Second-order bounds on the occupation of π₆ in 2,1,3-benzothiadiazole

2,1,3-Benzothiadiazole, C₆H₄N₂S, has the SMILES c1ccc2nsnc2c1, whose order numbers its heavy atoms. It is held planar, with these (y, z) in Å and their images under y → −y: C1 (0.72, −1.50), C3 (−1.44, −0.33), C4 (−0.72, 0.90), N5 (−1.24, 2.14), S6 (0, 3.15). Hydrogens lie on the outer bisectors, with C–H = 1.09 Å. Ĥ is the Coulomb Hamiltonian of 8 of its 10 valence π electrons (62 electrons in all are frozen) in 8 orbitals: π₂² π₃² π₄² π₅² of Hartree–Fock (RHF) in cc-pVDZ, and the 4 virtual π combinations closest to the STO-3G space. Its rounded integrals define a finite-basis problem, not the continuum one. Energies are in Eh, with totals counted from E(RHF) = −735.951 Eh. The Fock levels are π₂ −0.485 (21% each on C1 and C2), π₃ −0.448 (28% each on N5 and N7), π₄ −0.342 (34% on S6), π₅ −0.325 (26% each on C3 and C9), π₆ 0.109 (21% each on N5 and N7), π₇ 0.251 (23% each on C1 and C2), π₈ 0.260 (23% each on C3 and C9) and π₉ 0.450 (18% each on C4 and C8). Percentages are uncertified weights of orbitals on atoms and, below, of vectors in excitations i → a of the RHF determinant (only the largest are listed).

ψ is the lowest of 900 ¹A₁ states (in C₂v), and A is the occupation of π₆, the number of electrons in that orbital. Operators are projected on these states. Enclose ⟨A⟩ in ψ with a width quadratic in the error of the trial states φ: the normalized Møller–Plesset wavefunctions through a given order. A sharp floor under the second level may be used. Bounds are rounded outwards. Widths are taken from the printed bounds; other table entries, intermediate steps and diagnostics use unrounded values.

As exceptions, shares of the width and ratios quoted in the text come from the printed numbers. The bound s on the sine of φ's angle to ψ is rounded up.

The one-electron matrix of A has the rounded eigenvalues 0 (×7), 1. Filling the unrounded ones from either end with 4 pairs gives A₋ = 0 ≤ A ≤ A₊ = 2. The second ¹A₁ level (56% π₄ → π₆), rounded down, is β = 0.163. A verified Cholesky factorization of Ĥ − β plus a rank-one term proves that only ψ lies below it (this step needs the whole matrix, and is not timed below). Let E and a be the means in φ, r = (Ĥ − E)φ, σ = ‖r‖ and f = (A − a)φ. By Temple and Eckart, the sine of φ's angle to ψ is at most s = σ/√(σ² + (β − E)²).

For x ⊥ φ, subtracting [Ĥ, |x⟩⟨φ| − |φ⟩⟨x|] from A leaves ⟨A⟩ unchanged since ψ is an eigenstate (the hypervirial theorem). In φ, the mean becomes a′ = a − 2⟨r, x⟩ and the spread ρ = ‖f − Kx‖, where K is Ĥ − E projected off φ. Splitting ψ along and across φ then puts ⟨A⟩ between a′ ∓ 2sρ + s²(A∓ − a′ ∓ 2σ‖x‖), and solving Kx ≈ f removes the term linear in s.

Order 6 has E = −0.0811 and σ = 0.004900, so s = 0.004900/√(0.004900² + 0.2441²) ≈ 0.0201. It has a = 0.097681, ‖f‖ = 0.3802 and ⟨r, f⟩ = −0.000369. On f, K has mean 0.63589 and root mean square 0.66552, so the best multiple is x = (0.63589/0.66552²) f = 1.44 f, with ρ = 0.3802×√(1 − (0.63589/0.66552)²) ≈ 0.112. With x minimizing ρ among m vectors f, Kf, …:
m | ms | ρ | ‖x‖ | a′ | 2sρ | lower | upper
0 | – | 0.380 | 0 | 0.097681 | 0.0153 | 0.082 | 0.114
1 | 4 | 0.112 | 0.546 | 0.098740 | 0.00450 | 0.0941 | 0.1041
2 | 12 | 0.0523 | 0.635 | 0.099224 | 0.00210 | 0.0970 | 0.1021
4 | 19 | 0.0140 | 0.683 | 0.099498 | 0.000564 | 0.0988 | 0.1009
8 | 30 | 0.00158 | 0.691 | 0.099547 | 6.34×10⁻⁵ | 0.09944 | 0.10038
16 | 48 | 3.15×10⁻⁵ | 0.691 | 0.099549 | 1.26×10⁻⁶ | 0.09950 | 0.10032

At m = 16 the bounds are 0.099549 − 1.26×10⁻⁶ − 0.000403×(0.100 + 0.0068) and 0.099549 + 1.26×10⁻⁶ + 0.000403×(1.900 + 0.0068). The two terms in ρ are then 0.31% of the width, against 96% at m = 0. The last x is 39% π₅² → π₆², 11% π₃ π₅ → π₆² and 7.0% π₄² → π₆², and its largest contributions to a′ − a are 0.00031 (π₅² → π₆²), 0.00019 (π₃² π₅² → π₆² π₈²) and 0.00012 (π₃ π₄ π₅² → π₆² π₇ π₈).

Diagonalization gives 0.099593, from which these errors are counted. Each row uses the first m within 15% of its best width, and the last column divides its width by 0.0996, the distance from RHF's 0 to the uncertified true 0.0996 (A₋ or A₊ marks a bound no better than that):
φ | dimension | σ | s | error of a | of the last a′ | width at m = 0 | m used | lower | upper | relative width
RHF | 1 | 0.250 | 0.838 | −0.10 | −0.10 | 1.5 | 0 | A₋ | 1.5 | 15
order 1 | 81 | 0.105 | 0.416 | −0.064 | −0.020 | 0.58 | 4 | 0.03 | 0.44 | 4.1
order 2 | 611 | 0.0544 | 0.222 | −0.034 | −0.0057 | 0.31 | 4 | 0.07 | 0.20 | 1.3
order 3 | 891 | 0.0301 | 0.123 | −0.017 | −0.0017 | 0.20 | 8 | 0.095 | 0.128 | 0.33
order 4 | 900 | 0.0166 | 0.0681 | −0.0083 | −0.00053 | 0.12 | 8 | 0.0982 | 0.1083 | 0.10
order 6 | 900 | 0.00490 | 0.0201 | −0.0019 | −4.4×10⁻⁵ | 0.032 | 16 | 0.09950 | 0.10032 | 0.0082
order 8 | 900 | 0.00138 | 0.00566 | −0.00040 | −3.6×10⁻⁶ | 0.0088 | 16 | 0.099586 | 0.099652 | 0.00066

For RHF the commutator gains less than 15%. From order 1 to order 8, s falls 73-fold, the plain width 66-fold and the corrected one 6200-fold. The largest changes of occupation from RHF are π₃ −0.053, π₅ −0.092, π₆ +0.100, π₇ +0.047 and π₈ +0.056 (uncertified).